First stop band for sound in a laminate of four layers

Longitudinal waves cross an infinite laminate of period 1, obeying −(p u′)′ = λ w u with λ = (2πν)². Its layers have thicknesses d = 0.2, 0.2, 0.2 and 0.4, moduli p = 50, 10, 4 and 2, and densities w = 1, 5, 1.5 and 1.5. Bound the frequencies ν₁ and ν₂ at the edges of the first gap.

Bounds are rounded outwards (lower ones down, upper ones up). Percentages come from the printed numbers, and those after “at least” are rounded down.

The edges are the two lowest antiperiodic eigenvalues λⱼ = 1/xⱼ, and by Hadamard's theorem the period's transfer matrix has (2 + tr T)/4 = Π(1 − λxⱼ). A layer with r = d/p, m = wd and φ² = λrm multiplies (u, pu′) by [[cos φ, r sin φ/φ], [−λm sin φ/φ, cos φ]]. The running product T is a power series with exact rational coefficients, shown here cut short and rounded:

through layer | r | m | T₁₁ | T₁₂ | T₂₁ | T₂₂
1 | 0.004 | 0.2 | 1 − 0.0004λ + 2.6667×10⁻⁸λ² | 0.004 − 5.3333×10⁻⁷λ | −0.2λ + 2.6667×10⁻⁵λ² | 1 − 0.0004λ + 2.6667×10⁻⁸λ²
2 | 0.02 | 1 | 1 − 0.0144λ + 3.4560×10⁻⁵λ² | 0.024 − 0.0001152λ | −1.2λ + 0.00576λ² | 1 − 0.0144λ + 3.4560×10⁻⁵λ²
3 | 0.05 | 0.3 | 1 − 0.0819λ + 0.00058994λ² | 0.074 − 0.0011402λ | −1.5λ + 0.01983λ² | 1 − 0.0291λ + 0.00020450λ²
4 | 0.2 | 0.6 | 1 − 0.4419λ + 0.016070λ² | 0.274 − 0.0154002λ | −2.1λ + 0.17097λ² | 1 − 0.1335λ + 0.0041226λ²

The full, unrounded product has
(2 + tr T)/4 ≈ 1 − 0.14385 λ + 0.005048138 λ² − 6.886954×10⁻⁵ λ³ + 5.013130×10⁻⁷ λ⁴ − 2.270259×10⁻⁹ λ⁵ + …

The xⱼ are the Green's operator's eigenvalues, all positive, and Newton's identities give its traces sₙ = Σ xⱼⁿ:
s₁ = Σr Σm/4 = 0.274×2.1/4 = 0.14385
s₂ ≈ 0.14385 s₁ − 0.005048138 × 2 ≈ 0.01059655
s₃ ≈ 0.14385 s₂ − 0.005048138 s₁ + 6.886954×10⁻⁵ × 3 ≈ 0.001004748
s₄ ≈ 0.14385 s₃ − 0.005048138 s₂ + 6.886954×10⁻⁵ s₁ − 5.013130×10⁻⁷ × 4 ≈ 9.894178×10⁻⁵
s₅ ≈ 0.14385 s₄ − 0.005048138 s₃ + 6.886954×10⁻⁵ s₂ − 5.013130×10⁻⁷ s₁ + 2.270259×10⁻⁹ × 5 ≈ 9.829685×10⁻⁶

Since x₁ ≤ s₁, ν₁ ≥ 0.419 (Lyapunov, Krein). The ratio sₙ/sₙ₋₁ bounds x₁ from below, being a weighted mean of the xⱼ. Likewise the roots of (s₃ − xs₂)(s₅ − xs₄) = (s₄ − xs₃)² are Ritz values, and bound x₁ and x₂ from below. From these s₂ to s₅, x² − 0.122015x + 0.00223211 ≈ 0, so x₁ ≥ 0.099605 and x₂ ≥ 0.0224. Each leaves less of s₅ for the other: x₁⁵ + x₂⁵ ≤ s₅, with x₂ ≤ x₁, gives x₁ ≤ 0.099646 and x₂ ≤ 0.0304. The exact traces confirm all four. Without rounding, in terms of ν = 1/(2π√x), and ending at other traces, against a true gap of about 0.5052 (uncertified, from the roots of 2 + tr T):

last trace | ν₁ | ν₂ | share of the gap proved
1 | ≥ 0.419 | ≥ 0.593 | none
2 | [0.496, 0.587] | ≥ 0.593 | 1.19%
3 | [0.502, 0.517] | ≥ 0.688 | 33.8%
4 | [0.5039, 0.5058] | [0.785, 1.442] | 55.3%
5 | [0.50418, 0.50429] | [0.915, 1.064] | 81.3%
6 | [0.5042051, 0.5042099] | [0.983, 1.019] | 94.8%
7 | [0.5042061, 0.5042064] | [1.0039, 1.0112] | 98.9%
8 | [0.5042061, 0.5042063] | [1.0083, 1.0098] | 99.8%
9 | [0.5042061, 0.5042062] | [1.00922, 1.00951] | 99.96%

Nine traces take 43 ms and forbid 0.5042062 < ν < 1.00922, a band 67% as wide as its central frequency. By their upper bounds, the two edges supply at least 69% and 17% of s₁, and 98% and 1.5% of s₃. The travel time is Σ√(rm) ≈ 0.02828 + 0.1414 + 0.1225 + 0.3464, so Bragg's condition gives ν ≈ 0.783, inside the gap.